Cutting planes from counting electrons and coupling spins: the valence electrons of CaMg⁻ at 6.60 Å

CaMg⁻, with its nuclei 6.60 Å apart along z. We keep 5 electrons in 8 delocalized ROHF/def2-TZVP orbitals of the doublet, named by their main parts, and freeze the other 28. Filled in the mean field: 1 = s(Mg), 2 = s(Ca). Half filled: 3 = px(Ca). Empty: 4 = pz(Ca) − pz(Mg), 5 = py(Mg), 6 = px(Mg), 7 = py(Ca), 8 = pz(Ca) + pz(Mg).

H = Σ h_pq E_pq + ½ Σ (pq|rs)(E_pq E_rs − δ_qr E_ps), where E_pq = a_p†a_q + b_p†b_q, and a and b annihilate up and down electrons. Our bounds are for this finite model, defined by these rounded integrals, with h_pq = h_qp, (pq|rs) = (qp|rs) = (rs|pq) and all others zero. Repulsion integrals under 4 were replaced by their mean field. All energies are in millihartree.
h11 = −689, h22 = −561, h33 = −436, h44 = −544, h55 = −538, h66 = −539, h77 = −465, h88 = −483, h12 = 3, h14 = −29, h18 = 5, h24 = −19, h28 = −29, h36 = −10, h48 = 23, h57 = 6
(11|11) = 277, (11|22) = 80, (11|33) = 77, (11|44) = 219, (11|55) = 251, (11|66) = 252, (11|77) = 79, (11|88) = 118, (22|22) = 197, (22|33) = 164, (22|44) = 106, (22|55) = 81, (22|66) = 81, (22|77) = 191, (22|88) = 173, (33|33) = 158, (33|44) = 95, (33|55) = 77, (33|66) = 78, (33|77) = 154, (33|88) = 142, (44|44) = 201, (44|55) = 196, (44|66) = 197, (44|77) = 101, (44|88) = 134, (55|55) = 250, (55|66) = 223, (55|77) = 81, (55|88) = 112, (66|66) = 252, (66|77) = 80, (66|88) = 112, (77|77) = 201, (77|88) = 162, (88|88) = 173
(14|14) = 44, (15|15) = 55, (16|16) = 55, (18|18) = 11, (23|23) = 33, (24|24) = 10, (27|27) = 43, (28|28) = 36, (37|37) = 9, (38|38) = 8, (45|45) = 12, (46|46) = 11, (48|48) = 44, (56|56) = 14, (57|57) = 5, (78|78) = 10
(11|12) = −8, (11|14) = −4, (11|18) = −5, (11|24) = 16, (11|28) = 10, (11|36) = 16, (11|48) = −69, (11|57) = −22, (22|12) = 4, (22|14) = 12, (22|24) = −8, (22|28) = 5, (22|36) = −10, (22|48) = 41, (22|57) = 13, (33|14) = 10, (33|24) = −6, (33|28) = 4, (33|36) = −9, (33|48) = 29, (33|57) = 9, (44|14) = 6, (44|18) = −6, (44|24) = 13, (44|28) = 10, (44|36) = 9, (44|48) = −44, (44|57) = −12, (55|12) = −6, (55|18) = −6, (55|24) = 15, (55|28) = 11, (55|36) = 13, (55|48) = −57, (55|57) = −22, (66|12) = −6, (66|18) = −6, (66|24) = 14, (66|28) = 10, (66|36) = 16, (66|48) = −57, (66|57) = −18, (77|12) = 4, (77|14) = 10, (77|24) = −8, (77|28) = 4, (77|36) = −9, (77|48) = 37, (77|57) = 14, (88|14) = 12, (88|18) = −5, (88|28) = 6, (88|36) = −5, (88|48) = 23, (88|57) = 6
(12|48) = 4, (13|16) = 5, (14|18) = −22, (14|28) = 5, (14|48) = 4, (15|17) = −7, (23|26) = −4, (24|28) = 17, (24|48) = −10, (25|27) = 5, (27|47) = −4, (28|48) = −5, (34|38) = 4, (36|48) = −9, (45|58) = −6, (46|68) = −6, (47|78) = 4, (48|57) = 12

How far can a lower bound on the energy E of the lowest doublet be raised by linear inequalities that can be derived by hand, with no new matrix conditions? The variational 2-RDM (two-electron reduced density matrix) lower bound, or bootstrap, is a semidefinite program. Its unknowns are the one- and two-body moments (expectation values), and it minimizes ⟨H⟩ under conditions that the true state meets. The moments that it finds, the minimizer, need not be those of any state. They can be taken real, and averaged over spin rotations and the changes of orbitals' signs that leave H unchanged. For an open shell, averaging over rotations makes the program smaller but the bound weaker. We start with the sum rules ⟨N⟩ = 5, ⟨E_pq N⟩ = 5⟨E_pq⟩ and ⟨S²⟩ = ¾, and with ⟨O†O⟩ ≥ 0 for every O that removes two electrons (the P condition), adds two (Q) or moves one (G). At each step we try several further conditions, and keep the cheapest that gains at least three quarters as much as the best.

For orbital 1, say, n1 = E11, m1 = 2 − n1, q1 = n1 − 1, S1 is its spin, and z1, s1 and d1 project on zero, single and double occupation. A configuration lists the number of electrons in each orbital. The upper bound comes from a truncated configuration-interaction (CI) trial state, here multireference CISD (up to two electrons moved from 22100000 or 20100020), at −1736.606. Its main configurations, with their weights rounded down, are 22100000 86.6%, 20100020 3.3%, 02102000 2.2%, 02100200 2.2%, 20100002 1.5%, 02120000 1.4%. We build several such states with the help of full CI, which is affordable here, and pick one with a small error. Full CI also guides the search, by showing how much is left to gain. Numbers are computed in floating point unless they are called proved. Proved bounds are rounded outwards. Unproved energies and gains can be off by 1 in their last digit, as we round them so that they add up. Working uses the printed numbers, an expectation value given without working uses the unrounded moments, and a 0 may be a small number rounded.

Step 1. P, Q and G give −1754.048, which leaves a gap of 17.442. We show a few of the moments, rounded, in units of 10⁻³. We mostly pick ones that differ a lot from the trial state's, or that a test below depends on.
moment | meaning | trial state | minimizer
q3 | excess electrons in px(Ca) | 0 | −254
s3 | px(Ca) singly occupied | 999 | 722
z2 | s(Ca) empty | 65 | 126
m1n4 | holes in s(Mg) times electrons in orbital 4 | 73 | 177
m1n6 | holes in s(Mg) times electrons in px(Mg) | 95 | 189
S2·S3 | spin correlation of s(Ca) and px(Ca) | 0 | 48
E32² | a pair from s(Ca) to px(Ca) | 0 | −201
Against the trial state, the minimizer changes the terms of H that move no electrons by +19.97. Among the others, it saves most on moving a pair from s(Ca) to px(Ca) (−6.66), then an electron from orbital 4 to orbital 8 (−5.36), then a pair from s(Mg) to px(Mg) (−4.31).

To find the numbered tests, we scan thousands of simple inequalities at the minimizer, and pick a few that it breaks, favouring short ones with a large estimated gain.

(1) The spin of px(Ca) can couple to s(Ca) only while that holds one electron, and S2·S3 is −¾ in a singlet and ¼ in a triplet. So S2·S3 ≤ ¼ s2.
⟨¼ s2 − S2·S3⟩ = ¼(8) − 48 = −46, which is impossible. The trial state gives 0.1.

(2) X = n4 + n5 + n6 − m1, the electrons in s(Mg), orbital 4, py(Mg) and px(Mg) less 2, takes integer values, so X² ≥ X.
⟨X⟩ = ⟨n4 + n5 + n6 − m1⟩ = 188 + 150 + 149 − 212 = 275
⟨X²⟩ = ⟨m1 + n4 + n5 + n6 + 2 z1 + 2 d4 + 2 d5 + 2 d6 − 2 m1n4 − 2 m1n5 − 2 m1n6 + 2 n4n5 + 2 n4n6 + 2 n5n6⟩ = 212 + 188 + 150 + 149 + 2(105) + 2(28) + 2(36) + 2(38) − 2(177) − 2(187) − 2(189) + 2(38) + 2(16) + 2(28) = 171
⟨½X(X − 1)⟩ = ½(171) − ½(275) = −52, which is impossible. The trial state gives 11.5. Mixing in 52/63.5 ≈ 82% of the trial state would repair it, so alone it can close at most that much of the gap.

(3) While s(Ca) holds one electron, the other orbitals have spin 0 or 1, to make ½ in all. Then S2·S = ½(S² + S2² − (S − S2)²) is ¾ or −¼. So S2·S ≤ ¾ s2.
⟨S2·S⟩ = ⟨¾ s2 + S1·S2 + S2·S3 + S2·S4 + S2·S5 + S2·S6 + S2·S7 + S2·S8⟩ = ¾(8) + 0 + 48 + (−7) + 0 + 1 + 4 + 0 = 52
⟨¾ s2 − S2·S⟩ = ¾(8) − 52 = −46, which is impossible. The trial state gives 0.3.

A triangle inequality says that the probabilities of an occupation pattern on three spin orbitals and of its opposite have a nonnegative sum.
A condition's cost is its number of Lagrange multipliers: one for an equation or inequality, and r(r + 1)/2 for each spin block with r rows, which makes 6304 for P, Q and G. Its gain is the rise in the bound when we add it and solve again.
condition | cost | gain
(1) alone | 1 | 1.477
(2) alone | 1 | 0.813
(3) alone | 1 | 0.503
(3) for every choice of orbitals | 8 | 0.638
(1) for every choice of orbitals | 56 | 2.465
all triangle inequalities | 1120 | 1.455
We keep (1) for every choice of orbitals, and the gap falls to 14.977.

Step 2.
moment | meaning | trial state | minimizer
q3 | excess electrons in px(Ca) | 0 | −335
s3 | px(Ca) singly occupied | 999 | 636
q3n7 | excess electrons in px(Ca) times electrons in py(Ca) | 0 | −145
E84 | an electron from orbital 4 to orbital 8 | 7 | 57
E32² | a pair from s(Ca) to px(Ca) | 0 | −221

(4) An odd number of electrons in s(Ca), py(Ca) and orbital 8 leaves a net spin. With Y = m2 − 2 q3 − n7 − n8 − 1 and T = S2 + S7 − S8, Y + 2Tz is odd, so its square is at least 1, and averaging over rotations gives 3Y² + 4T² ≥ 3.
⟨Y²⟩ = ⟨5 − m2 + 4 q3 + 3 n7 + 3 n8 + 2 z2 − 4 s3 + 2 d7 + 2 d8 − 4 m2q3 − 2 m2n7 − 2 m2n8 + 4 q3n7 + 4 q3n8 + 2 n7n8⟩ = 5000 − 255 + 4(−335) + 3(148) + 3(145) + 2(121) − 4(636) + 2(54) + 2(47) − 4(−82) − 2(242) − 2(204) + 4(−145) + 4(−125) + 2(60) = 660
⟨T²⟩ = ⟨¾ s2 + ¾ s7 + ¾ s8 + 2 S2·S7 − 2 S2·S8 − 2 S7·S8⟩ = ¾(13) + ¾(39) + ¾(52) + 2(3) − 2(3) − 2(10) = 58
⟨3Y² + 4T² − 3⟩ = 3(660) + 4(58) − 3000 = −788, which is impossible. The trial state gives 114.

condition | cost | gain
(4) alone | 1 | 0.507
(2) alone | 1 | 0.544
all triangle inequalities | 1120 | 0.007
The last addition has cut the gain of all triangle inequalities from 1.455 to 0.007. We keep (2) alone, and the gap falls to 14.433.

Step 3.
moment | meaning | trial state | minimizer
q3 | excess electrons in px(Ca) | 0 | −342
s3 | px(Ca) singly occupied | 999 | 628
m1n4 | holes in s(Mg) times electrons in orbital 4 | 73 | 200
S3·S5 | spin correlation of px(Ca) and py(Mg) | 0 | 15
E84 | an electron from orbital 4 to orbital 8 | 7 | 66

(5) While px(Ca) holds one electron, the other orbitals have spin 0 or 1, to make ½ in all. Then S3·S = ½(S² + S3² − (S − S3)²) is ¾ or −¼. So S3·S ≤ ¾ s3.
⟨S3·S⟩ = ⟨¾ s3 + S1·S3 + S2·S3 + S3·S4 + S3·S5 + S3·S6 + S3·S7 + S3·S8⟩ = ¾(628) + 1 + 4 + 4 + 15 + (−3) + 1 + 6 = 499
⟨¾ s3 − S3·S⟩ = ¾(628) − 499 = −28, which is impossible. The trial state gives 0.

(6) An odd number of electrons in s(Mg), orbital 4, py(Mg) and px(Mg) leaves a net spin. With Y = m1 − n4 − n5 − n6 + 1 and T = S1 + S4 − S5 − S6, Y + 2Tz is odd, so 3Y² + 4T² ≥ 3.
⟨Y²⟩ = ⟨1 + 3 m1 − n4 − n5 − n6 + 2 z1 + 2 d4 + 2 d5 + 2 d6 − 2 m1n4 − 2 m1n5 − 2 m1n6 + 2 n4n5 + 2 n4n6 + 2 n5n6⟩ = 1000 + 3(215) − 239 − 137 − 132 + 2(105) + 2(49) + 2(39) + 2(40) − 2(200) − 2(177) − 2(171) + 2(63) + 2(25) + 2(13) = 709
⟨T²⟩ = ⟨¾ s1 + ¾ s4 + ¾ s5 + ¾ s6 + 2 S1·S4 − 2 S1·S5 − 2 S1·S6 − 2 S4·S5 − 2 S4·S6 + 2 S5·S6⟩ = ¾(5) + ¾(141) + ¾(59) + ¾(52) + 2(1) − 2(1) − 2(1) − 2(9) − 2(3) + 2(3) ≈ 173
⟨3Y² + 4T² − 3⟩ = 3(709) + 4(173) − 3000 = −181, which is impossible. The trial state gives 105. So alone it can close at most 181/286 ≈ 63% of the gap.

condition | cost | gain
(5) alone | 1 | 0.066
(6) alone | 1 | 0.120
(4) alone | 1 | 0.100
(5) and (6) | 2 | 0.183
(5) for every choice of orbitals | 8 | 0.294
all triangle inequalities | 1120 | 0.029
We keep (5) for every choice of orbitals, and the gap falls to 14.139.

In one more step we solve with 4 conditions, but the one that we would keep narrows the gap by under 1%. We stop without it.

Erdahl's T1 condition is ⟨O†O + OO†⟩ ≥ 0 for any sum O of products of three annihilators. The three-body terms cancel. T2 is like T1, but for products of a creator followed by two annihilators. T2′ extends T2 by letting each of its two squares add its own single annihilators, on any of the same orbitals, to O.
These three additions cost 65, and close 19% of the gap. Leaving out each addition in turn would lose 1.678, 0.681 and 0.294. For comparison, P, Q and G would leave 16.010 with all of T1 at a cost of 15792, or 4.627 with all of T2′ at a cost of 164856. On top of all of T2′, our inequalities would still gain 0.888, so it doesn't imply them all.

For the member of the multiplet with Sz = S, which S₊ annihilates, instead of the average over rotations, P, Q and G alone would cost 18200 and leave an energy gap of 12.170.

For the conditions that we kept, the Lagrange multipliers write H as a constant plus terms with nonnegative expectation values (a sum-of-squares certificate, too long to print). Rounding them and the trial state, checking in exact arithmetic and rounding the result outwards proves −1750.746 ≤ E ≤ −1736.605.
Evaluating the certificate in the trial state shows where the remaining gap is, rounded so as to add up: 4.020 in P, 2.975 in Q, 6.767 in G, 0.054 in (1) for every choice of orbitals, 0.304 in (2) and 0.019 in (5) for every choice of orbitals. Full CI gives −1738.108, so 1.502 of the gap is the trial state's own error.